Casimir bounds for Cu₁₁ as an 11-site fragment of the kagome lattice

All 11 sites are Cu²⁺ (s = 1/2). H = Σ J Sᵢ·Sⱼ over 16 bonds (model values, cm⁻¹):
J = 100 on 1–2, 2–3, 2–5, 3–4, 3–6, 5–7, 5–8, 6–9, 6–10, 7–8, 8–11, 9–10, 9–11
J = 20 on 1–5, 4–6, 8–9
Bound E₀, the lowest of its 2048 energies, by splitting H into solvable pieces.

Bounds are rounded outwards (lower ones down, upper ones up). Gaps, the slack and its shares come from the printed numbers.

If H is a sum of pieces, E₀ is at least the sum of their lowest eigenvalues. S(A) sums the spins on the sites A, so S(A)² = Σ s(s+1) + 2Σ Sᵢ·Sⱼ. Two such spins of sizes a and b, coupled to c (written a ⊗ b → c), have S(A)·S(B) = [c(c+1) − a(a+1) − b(b+1)]/2. Images are under (1 4)(2 3)(5 6)(7 10)(8 9).

Minimizing each bond, E₀ ≥ −13×100×(1/2)×(1/2 + 1) − 3×20×(1/2)×(1/2 + 1) = −1020. That would need S₅·S(1,2,7,8) = −4×0.75 = −3, below its minimum −1.5.

A star is a site with some of its neighbours. A linear program shares the couplings among stars:
  20 S₅·S(1,2,7,8) ≥ −20×(1/2)×(2 + 1) = −30; likewise S₆·S(3,4,9,10)
  10 S₈·S(5,7,9,11) ≥ −10×(1/2)×(2 + 1) = −15; likewise S₉·S(6,8,10,11)
  30 S₅·S(2,7,8) ≥ −30×(1/2)×(3/2 + 1) = −37.5; likewise S₆·S(3,9,10)
  40 S₈·S(5,7,11) ≥ −40×(1/2)×(3/2 + 1) = −50; likewise S₉·S(6,10,11)
  50 S₂·S(1,3) ≥ −50×(1/2)×(1 + 1) = −50; likewise S₃·S(2,4)
  50 S₂·S(1,5) ≥ −50×(1/2)×(1 + 1) = −50; likewise S₃·S(4,6)
  50 S₇·S(5,8) ≥ −50×(1/2)×(1 + 1) = −50; likewise S₁₀·S(6,9)
  50 S₁₁·S(8,9) ≥ −50×(1/2)×(1 + 1) = −50
Pairs in several pieces get their full J: 2×50 = 100 on 1–2, 2–3; 50 + 30 + 20 = 100 on 2–5, 5–7; 40 + 30 + 20 + 10 = 100 on 5–8; 50 + 40 + 10 = 100 on 7–8, 8–11; 2×10 = 20 on 8–9 (and pairs equivalent by symmetry). So E₀ ≥ −2×30 − 2×15 − 2×37.5 − 2×50 − 2×50 − 2×50 − 2×50 − 50 = −615. No weights do better: ⟨Sᵢ·Sⱼ⟩ = −0.75 on 1–2, 3–4; −0.25 on 1–5, 2–3, 2–5, 3–6, 4–6, 8–9; −0.625 on 5–7, 6–10; −0.375 on 5–8, 6–9, 7–8, 9–10; −0.5 on 8–11, 9–11 obeys all such inequalities at this energy. But it makes S(5,7,8)² = 2.25 + 2×(−0.625 − 2×0.375) = −0.5, below its minimum 0.75.

Adding triangles:
  50 S₂·S(1,3,5) ≥ −50×(1/2)×(3/2 + 1) = −62.5; likewise S₃·S(2,4,6)
  10 S(1,2,5)² ≥ 10×(1/2)×(3/2) = 7.5; likewise S(3,4,6)²
  30 S₂·S(1,5) ≥ −30×(1/2)×(1 + 1) = −30; likewise S₃·S(4,6)
  50 S(5,7,8)² ≥ 50×(1/2)×(3/2) = 37.5; likewise S(6,9,10)²
  10 S(8,9,11)² ≥ 10×(1/2)×(3/2) = 7.5
  80 S₁₁·S(8,9) ≥ −80×(1/2)×(1 + 1) = −80
Pairs in several pieces get their full J: 50 + 30 + 20 = 100 on 1–2, 2–5; 2×50 = 100 on 2–3; 80 + 20 = 100 on 8–11 (and pairs equivalent by symmetry). Subtract the squares' s(s+1) terms, 390×0.75 = 292.5. So E₀ ≥ −2×62.5 + 2×7.5 − 2×30 + 2×37.5 + 7.5 − 80 − 292.5 = −460.

Any state's mean energy bounds E₀ from above. A collinear state with 2, 4, 6, 8, 9 down frustrates 1–5, 4–6, 5–7, 6–9, 8–9 and gives −11×25 + 3×5 + 2×25 = −210. In a coupled state Sᵢ acts as gᵢS(A) (projection theorem), with g = 1 at first. Joining A to B adds the energy K times the product S(A)·S(B), where K = Σ J gᵢgⱼ over the bonds between them:
  Align S(1,5) to 1: g = 1/2, inner bonds 20×0.25 = 5.
  Align S(8,9) to 1: g = 1/2, inner bonds 20×0.25 = 5.
  S₃ with S₄, 1/2 ⊗ 1/2 → 0: product (0 − 0.75 − 0.75)/2 = −0.75, K = 100, energy −75.
  S₆ with S₁₀, 1/2 ⊗ 1/2 → 0: product (0 − 0.75 − 0.75)/2 = −0.75, K = 100, energy −75.
  S(8,9) with S₁₁, 1 ⊗ 1/2 → 1/2: product (0.75 − 2 − 0.75)/2 = −1, K = 2×100×(1/2) = 100, energy −100; g scales by (2 − 1)/0.75 = 4/3 and −1/3.
  S(1,5) with S₂, 1 ⊗ 1/2 → 1/2: product (0.75 − 2 − 0.75)/2 = −1, K = 2×100×(1/2) = 100, energy −100; g scales by (2 − 1)/0.75 = 4/3 and −1/3.
  S(1,2,5) with S(8,9,11), 1/2 ⊗ 1/2 → 1: product (2 − 0.75 − 0.75)/2 = 0.25, K = 100×(2/3)×(2/3) = 400/9, energy 100/9; g scales by 1/2 and 1/2.
  S(1,2,5,8,9,11) with S₇, 1 ⊗ 1/2 → 1/2: product (0.75 − 2 − 0.75)/2 = −1, K = 2×100×(1/3) = 200/3, energy −200/3.
So E₀ ≤ 2×5 − 2×75 − 2×100 + 100/9 − 200/3 = −3560/9, with S = 1/2 carried by S(1,2,5,7,8,9,11).

method | certified E₀ | relative gap to −427.79
16 bonds | ≥ −1020.00 | 138%
+ 57 stars | ≥ −615.00 | 44%
+ 5 triangles | ≥ −460.00 | 7.5%
+ mixtures of S(A)², S(B)², S(A)·S(B) on pairs, ≤ 6 connected sites, stars or bicliques (0.3 s) | ≥ −460.00 | 7.5%
SDP, ⟨O†O⟩ ≥ 0 for O linear in the spins (30 moments, <0.1 s) | ≥ −700.80 | 64%
SDP, O quadratic (540 moments, 0.3 s) | ≥ −435.86 | 1.9%
collinear | ≤ −210.00 | 51%
coupled | ≤ −395.55 | 7.5%
diagonalization (blocks ≤ 165, <0.1 s) | −427.80 to −427.79 | 0

Uncertified ⟨Sᵢ·Sⱼ⟩, averaged over images, in the ground state (coupled state in brackets): −0.580 (−0.625) on 1–2, 0.199 (0.125) on 1–5, −0.209 (0.000) on 2–3, −0.312 (−0.250) on 2–5, −0.570 (−0.542) on 5–7, 0.084 (0.056) on 5–8, −0.234 (−0.167) on 7–8, 0.222 (0.250) on 8–9, −0.485 (−0.500) on 8–11. The last split's slack, −427.79 + 460 = 32.21, divides among its pieces by how far their means in that state (from unrounded correlations) exceed their minima:
piece | mean | minimum | share with images
50 S₂·S(1,3,5) | −55.06 | −62.5 | 46%
30 S₂·S(1,5) | −26.76 | −30 | 20%
50 S(5,7,8)² | 40.5 | 37.5 | 19%
80 S₁₁·S(8,9) | −77.5 | −80 | 8%
10 S(1,2,5)² | 8.64 | 7.5 | 7%
10 S(8,9,11)² | 7.57 | 7.5 | <0.5%

Diagonalization finds S = 1/2 for the ground state. It puts other total spins, led by 3/2, above −391.84, so at least 35.95 cm⁻¹ higher.